4 + 4 unequal charges on the sphere S² with the long-range repulsion −r

8 classical particles lie on the unit sphere in ℝ³: 4 of kind A with charge q = 1 and 4 of kind B with charge q = 6. A pair at chord distance r has the energy qq′ times −r. Enclose the lowest total energy E₀.

Bounds are rounded outwards (lower ones down, upper ones up). Unless stated otherwise, gaps come from the printed bounds, and shares of the gap are rounded so that they add up.

With t = x·y = 1 − r²/2, two unit charges have f(t) = −(2 − 2t)^(1/2). The zonal polynomials of S² are P₁ = t, P₂ = (3t² − 1)/2, P₃ = (5t³ − 3t)/2, P₄ = (35t⁴ − 30t² + 3)/8, … By the addition theorem, Σ_ij z_i z_j P_k(t_ij) ≥ 0 for any weights z.

First take z = q. Then any h = Σ c_k P_k ≤ f with c₁, c₂, … ≥ 0 gives E₀ ≥ [784c₀ − 148h(1)]/2, as Σq = 28 and Σq² = 148. That is the Delsarte–Yudin problem for M = 196/37 ≈ 5.297 equal particles. If their low multipoles vanished, a particle's partners would have Σ t^j = M⟨t^j⟩ − 1, with the uniform average ⟨t^j⟩, that is −1, 0.7658, −1, … The best h of degree m touches f at the nodes t of their Gauss or Radau rule, with weights w, and proves 74 Σ w f. The table uses the unrounded t and w.
m | t (w) | f(t) | lower bound
1 | −0.233 (4.3) | −1.570 | −499.32
2 | −1 (0.75), −0.071 (3.55) | −2.000, −1.464 | −495.11

A single h touches f at the same t for all pairs, whatever their charges. Instead give pairs of the kinds a and b their own h_ab = c_ab + Σ G_k[a, b] P_k ≤ f. If the matrices G_k are positive semidefinite, each multipole term T_k = ½ Σ_ij q_i q_j G_k[a_i, a_j] P_k(t_ij) is nonnegative, and E is a constant plus Σ_pairs qq′(f − h_ab) + Σ T_k. A certificate of degree 3, checked in interval arithmetic, is
h_AA = −1.36027 + 0.7941 P₁ + 0.1822 P₂ + 0.1087 P₃
h_AB = −1.35731 + 0.7404 P₁ + 0.1154 P₂ + 0.0177 P₃
h_BB = −1.37982 + 0.6904 P₁ + 0.0731 P₂ + 0.0029 P₃
The G_k pass an exact positivity test, with determinants 5.4×10⁻⁵, 1.7×10⁻⁶, 1.9×10⁻⁶. The constant is qq′c_ab for each pair, less ½q² Σ_k G_k[a, a] for each particle:
E₀ ≥ 6 × (−1.36027) + 96 × (−1.35731) + 216 × (−1.37982) − 2 × 1.085 − 72 × 0.7664 = −493.8553.

Semidefinite programs give the best certificates. The middle columns are the dual optimum's nearest shell with at least 0.05 partners, as t (partners), and are uncertified.
degree | A around A | A around B | B around B | lower bound | seconds
1 | 0.138 (3) | −0.066 (4) | −0.317 (3) | −498.60 | 0.09
2 | 0.531 (3) | 0.209 (2.92) | −0.264 (2.83) | −494.162 | 0.1
3 | 0.804 (2.06) | 0.174 (3.07) | −0.247 (2.75) | −493.850 | 0.2
4 | 0.78 (1.94) | 0.216 (2.89) | −0.256 (2.78) | −493.800 | 0.2
7 | 0.853 (1.37) | 0.236 (2.81) | −0.256 (2.74) | −493.7239 | 0.4
14 | 0.854 (1.37) | 0.237 (2.81) | −0.257 (2.74) | −493.7239 | 0.8

The best of 800 numerical descents (point group Td) has its nearest pairs in these ranges (up to four in a row).
pairs | t (partners) | energy of all such pairs
A around A | −0.33 (3) | −9.7980
A around B | 0.33 (3), −1 (1) | −131.1384
B around B | −0.33 (3) | −352.7265
So −493.7239 ≤ E₀ ≤ −493.6629. Relative to the correlation energy (the 69.66 saved over random positions), the gap is 2.1% with a single h of degree 2, and with matrices 7.1% at degree 1, 0.72% at 2, 0.27% at 3, 0.20% at 4, 0.088% at 7 and 0.088% at 14.

From unrounded values, the last gap comes from f − h on AB pairs (41%), f − h on BB pairs (31%), f − h on AA pairs (10%), T₆ (10%) and other terms, each no larger (8% in all). In the degree-14 certificate, the top eigenvectors of G₁, G₂, …, times the charges, weight a B 5.55, 3.71, 0.95, −0.94, −1.82 times as much as an A, against the charge ratio 6.